XY network of six spins with a mode that reaches one spin

With Pauli matrices X, Y, Z, and no cut-off on the quanta, whose energy is the unit,
H = h + a†a + gV(a + a†), g = 2,
h = 0.5(X₁ + X₂ + X₃ + X₄ + X₅ + X₆) + 0.5(X₁X₂ + Y₁Y₂ + X₁X₅ + Y₁Y₅ + X₁X₆ + Y₁Y₆ + X₂X₃ + Y₂Y₃ + X₂X₅ + Y₂Y₅ + X₂X₆ + Y₂Y₆ + X₃X₄ + Y₃Y₄ + X₃X₅ + Y₃Y₅ + X₄X₅ + Y₄Y₅ + X₄X₆ + Y₄Y₆ + X₅X₆ + Y₅Y₆),
V = Z₁.
Enclose the lowest energy E.

Bounds are rounded outwards (lower ones down, upper ones up). Gaps come from the printed numbers.

h has the lowest level −3.950. With |A|² = A†A, dropping |a + gV|² leaves h − 4V² ≥ −7.950, where
V² = 1.
The bound ignores the commutators
C = [h, V] = −iY₁ + i(X₁Y₂ − Y₁X₂ + X₁Y₅ − Y₁X₅ + X₁Y₆ − Y₁X₆),
D = [V, C] = −2X₁ − 2(X₁X₂ + Y₁Y₂ + X₁X₅ + Y₁Y₅ + X₁X₆ + Y₁Y₆),
C†C = 7 + 2(X₂ + X₅ + X₆) − 2(Z₁Z₂ + Z₁Z₅ + Z₁Z₆ − X₂X₅ − Y₂Y₅ − X₂X₆ − Y₂Y₆ − X₅X₆ − Y₅Y₆).

Eigenstates have ⟨[H, Va]⟩ = ⟨(C − V)a − gV²⟩ = 0. Adding cg times this and its adjoint turns the square into |a + g(1 − c)V − gcC|², and leaves h − g²[(1 + c²)V² − c(1 − c)D + c²C†C]. Its lowest level, a lower bound on E for any c, is at least −7.636 at c = 0.02, −7.528 at 0.03, −7.417 at 0.05, −7.694 at 0.1 and −8.944 at 0.15 (near the best of eleven values tried, 10 ms in all). For c = 0.05 the operator is
h − 4.01V² + 0.19D − 0.01C†C = −4.08 + 0.12X₁ + 0.48(X₂ + X₅ + X₆) + 0.5(X₃ + X₄) + 0.12(X₁X₂ + Y₁Y₂ + X₁X₅ + Y₁Y₅ + X₁X₆ + Y₁Y₆) + 0.02(Z₁Z₂ + Z₁Z₅ + Z₁Z₆) + 0.5(X₂X₃ + Y₂Y₃ + X₃X₄ + Y₃Y₄ + X₃X₅ + Y₃Y₅ + X₄X₅ + Y₄Y₅ + X₄X₆ + Y₄Y₆) + 0.48(X₂X₅ + Y₂Y₅ + X₂X₆ + Y₂Y₆ + X₅X₆ + Y₅Y₆).

The adiabatic bound works with the coordinate q = (a + a†)/2 instead. The zero-point energy of an oscillator of frequency κ gives a†a ≥ (1 − κ²)q² − (1 − κ)/2, and what is left can be minimized at each q. The lowest level of h + 4qV is concave in q, so it lies above its chords, and its slope is at most 4 in size. At q = 0, ±0.4, …, ±2.4 it is at least −3.95, −5.077, −6.621, −8.2, −9.789, −11.382, −12.977. With κ = 0.05 the worst piece is −3.417 − 3.9825q + 0.9975q² − 0.475, at q ≈ 1.996, so E ≥ −7.868. A finer and wider grid gives −7.867 at κ = 0.05, and a coherent state at q = 2 gives E ≤ −7.381.

Ritz gives −5.073 with 1 quantum, −5.867 with 2, −6.768 with 4, −7.323 with 8 and −7.383062 with 16. From below, E ≥ x if every 64×64 pivot Fₙ = h + n − x − (n + 1)g²VFₙ₊₁⁻¹V is positive, where a completed square shows Fₙ ≥ n/2 for large n. With that and Ritz at 37 quanta, E is in [−7.3830730, −7.3830729] (0.2 s). Relative to the shift from h's level (≈ 3.43) the gaps are 17% (square), 0.99% (commutator) and 14% (adiabatic).

uncertified means | h | D | C†C
lowest level at c = 0 | −3.95 | 4.64 | 7.43
at c = 0.05 | −3.59 | 1.13 | 3.29
Ritz state, with ⟨a†a⟩ ≈ 4.0 | −3.41 | 0.28 | 2.41

As g varies, with the lower bounds on the left:
g | square | commutator (c) | adiabatic (κ) | E | coherent state
0.5 | −4.200 | −4.103 (0.2) | −4.178 (0.65) | [−4.053, −4.052] | −3.949
1 | −4.950 | −4.614 (0.15) | −4.894 (0.25) | [−4.516, −4.515] | −4.457
1.5 | −6.200 | −5.707 (0.1) | −6.126 (0.1) | [−5.660, −5.659] | −5.652
2 | −7.950 | −7.417 (0.05) | −7.867 (0.05) | [−7.384, −7.383] | −7.381
3 | −12.950 | −12.379 (0.03) | −12.863 (0.05) | [−12.366, −12.365] | −12.364
4 | −19.950 | −19.405 (0.02) | −19.859 (0) | [−19.359, −19.358] | −19.358